Local energies for Rydberg atoms with blockade on a graph of seven sites and 15 bonds

The bonds ⟨ij⟩ are 1–2, 1–3, 1–4, 1–5, 2–3, 2–4, 2–5, 2–6, 3–4, 3–5, 3–6, 4–5, 4–6, 5–6, 6–7. Each atom is 0 or 1 (excited, at energy δ), and bonded atoms are never both excited. Each allowed flip has amplitude −g. Enclose the lowest eigenvalue E₀ for
  (a) g = 1; δ = 1 on site 1, 4 on sites 6, 7 and −4 elsewhere
  (b) g = 3 on site 6 and 1 elsewhere; δ = 2 on site 1 and 0 elsewhere
  (c) g = 3 on sites 1, 6, 7 and 1 elsewhere; δ = 0 on site 6, 1 on sites 1, 7 and 4 elsewhere

Bounds are rounded outwards (lower ones down, upper ones up). Percentages come from the rounded numbers as printed.

(a) No off-diagonal element is positive, so by Perron–Frobenius some ground state is nonnegative and has every symmetry. Up to the site permutations (2 3 4 5) and (2 3), the amplitudes (with their weights) are ψ₁ on 0000000 (1), ψ₂ on 1000000 (1), ψ₃ on 0100000 (4), ψ₄ on 0000010 (1), ψ₅ on 0000001 (1), ψ₆ on 1000010 (1), ψ₇ on 1000001 (1), ψ₈ on 0100001 (4). The weight w counts the configurations that share an amplitude. H is symmetric for the squared norm Σ wψ², and ⟨H⟩ = Σ wψ(Hψ)/Σ wψ². On the amplitudes, H acts as
  (Hψ)₁ = −ψ₂ − 4ψ₃ − ψ₄ − ψ₅
  (Hψ)₂ = −ψ₁ + ψ₂ − ψ₆ − ψ₇
  (Hψ)₃ = −ψ₁ − 4ψ₃ − ψ₈
  (Hψ)₄ = −ψ₁ + 4ψ₄ − ψ₆
  (Hψ)₅ = −ψ₁ + 4ψ₅ − ψ₇ − 4ψ₈
  (Hψ)₆ = −ψ₂ − ψ₄ + 5ψ₆
  (Hψ)₇ = −ψ₂ − ψ₅ + 5ψ₇
  (Hψ)₈ = −ψ₃ − ψ₅
The row sums are −7, −2, −6, 2, −2, 3, 3, −2, so E₀ ≥ −7 (Gershgorin).

For any positive ψ, the lowest level is a weighted average of the entry-by-entry ratios Hψ/ψ, as the overlap of ψ with that nonnegative ground state shows. So the least ratio is a lower bound (Barta), while ⟨H⟩ is an upper bound. ψ = (4, 1, 4, 1, 1, 1, 1, 1) gives Hψ = (−19, −5, −21, −1, −5, 3, 3, −5), with ratios −4.75, −5, −5.25, −1, −5, 3, 3, −5. The least gives E₀ ≥ −21/4 = −5.25, and ⟨H⟩ = (−76 − 5 − 336 − 1 − 5 + 3 + 3 − 20)/(16 + 1 + 64 + 1 + 1 + 1 + 1 + 4) = −437/89 ≤ −4.9101.

ψ = (18, 4, 20, 3, 5, 1, 1, 5) gives Hψ = (−92, −16, −103, −7, −19, −2, −4, −25), with ratios of about −5.11, −4, −5.15, −2.33, −3.8, −2, −4, −5. The least gives E₀ ≥ −5.15, and ⟨H⟩ = (−1656 − 64 − 8240 − 21 − 95 − 2 − 4 − 500)/(324 + 16 + 1600 + 9 + 25 + 1 + 1 + 100) = −5291/1038 ≤ −5.0973.

Hence −5.15 ≤ E₀ ≤ −5.0973, a gap of 4.8% of the trial energy's depth below the best unsymmetrized configuration (at −4). Numerically (uncertified) E₀ ≈ −5.1076, so the lower bound has 80% of the slack.

(b) Now
  (Hψ)₁ = −ψ₂ − 4ψ₃ − 3ψ₄ − ψ₅
  (Hψ)₂ = −ψ₁ + 2ψ₂ − 3ψ₆ − ψ₇
  (Hψ)₃ = −ψ₁ − ψ₈
  (Hψ)₄ = −3ψ₁ − ψ₆
  (Hψ)₅ = −ψ₁ − ψ₇ − 4ψ₈
  (Hψ)₆ = −3ψ₂ − ψ₄ + 2ψ₆
  (Hψ)₇ = −ψ₂ − ψ₅ + 2ψ₇
  (Hψ)₈ = −ψ₃ − ψ₅
The row sums are −9, −3, −2, −4, −6, −2, 0, −2, so E₀ ≥ −9.

ψ = (6, 2, 2, 5, 4, 2, 1, 2) gives Hψ = (−29, −9, −8, −20, −15, −7, −4, −6), with ratios of about −4.83, −4.5, −4, −4, −3.75, −3.5, −4, −3. The least gives E₀ ≥ −29/6 ≥ −4.8334, and ⟨H⟩ = (−174 − 18 − 64 − 100 − 60 − 14 − 4 − 48)/(36 + 4 + 16 + 25 + 16 + 4 + 1 + 16) = −241/59 ≤ −4.0847.

ψ = (17, 6, 5, 13, 8, 5, 3, 3) gives Hψ = (−73, −23, −20, −56, −32, −21, −8, −13), with ratios of about −4.29, −3.83, −4, −4.31, −4, −4.2, −2.67, −4.33. The least gives E₀ ≥ −13/3 ≥ −4.3334, and ⟨H⟩ = (−1241 − 138 − 400 − 728 − 256 − 105 − 24 − 156)/(289 + 36 + 100 + 169 + 64 + 25 + 9 + 36) = −381/91 ≤ −4.1868.

Hence −4.3334 ≤ E₀ ≤ −4.1868, a gap of 3.5% of the trial energy's depth below the best unsymmetrized configuration (at 0). Numerically E₀ ≈ −4.1981, so the lower bound has 92% of the slack.

(c) Now
  (Hψ)₁ = −3ψ₂ − 4ψ₃ − 3ψ₄ − 3ψ₅
  (Hψ)₂ = −3ψ₁ + ψ₂ − 3ψ₆ − 3ψ₇
  (Hψ)₃ = −ψ₁ + 4ψ₃ − 3ψ₈
  (Hψ)₄ = −3ψ₁ − 3ψ₆
  (Hψ)₅ = −3ψ₁ + ψ₅ − 3ψ₇ − 4ψ₈
  (Hψ)₆ = −3ψ₂ − 3ψ₄ + ψ₆
  (Hψ)₇ = −3ψ₂ − 3ψ₅ + 2ψ₇
  (Hψ)₈ = −3ψ₃ − ψ₅ + 5ψ₈
The row sums are −13, −8, 0, −6, −9, −5, −4, 1, so E₀ ≥ −13.

ψ = (6, 5, 1, 4, 4, 4, 3, 1) gives Hψ = (−43, −34, −5, −30, −27, −23, −21, −2), with ratios of about −7.17, −6.8, −5, −7.5, −6.75, −5.75, −7, −2. The least gives E₀ ≥ −15/2 = −7.5, and ⟨H⟩ = (−258 − 170 − 20 − 120 − 108 − 92 − 63 − 8)/(36 + 25 + 4 + 16 + 16 + 16 + 9 + 4) = −839/126 ≤ −6.6587.

ψ = (14, 11, 2, 10, 9, 8, 7, 2) gives Hψ = (−98, −76, −12, −66, −62, −55, −46, −5), with ratios of about −7, −6.91, −6, −6.6, −6.89, −6.875, −6.57, −2.5. The least gives E₀ ≥ −7, and ⟨H⟩ = (−1372 − 836 − 96 − 660 − 558 − 440 − 322 − 40)/(196 + 121 + 16 + 100 + 81 + 64 + 49 + 16) = −4324/643 ≤ −6.7247.

Hence −7 ≤ E₀ ≤ −6.7247, a gap of 4.1% of the trial energy's depth below the best unsymmetrized configuration (at 0). Numerically E₀ ≈ −6.7750, so the lower bound has 82% of the slack.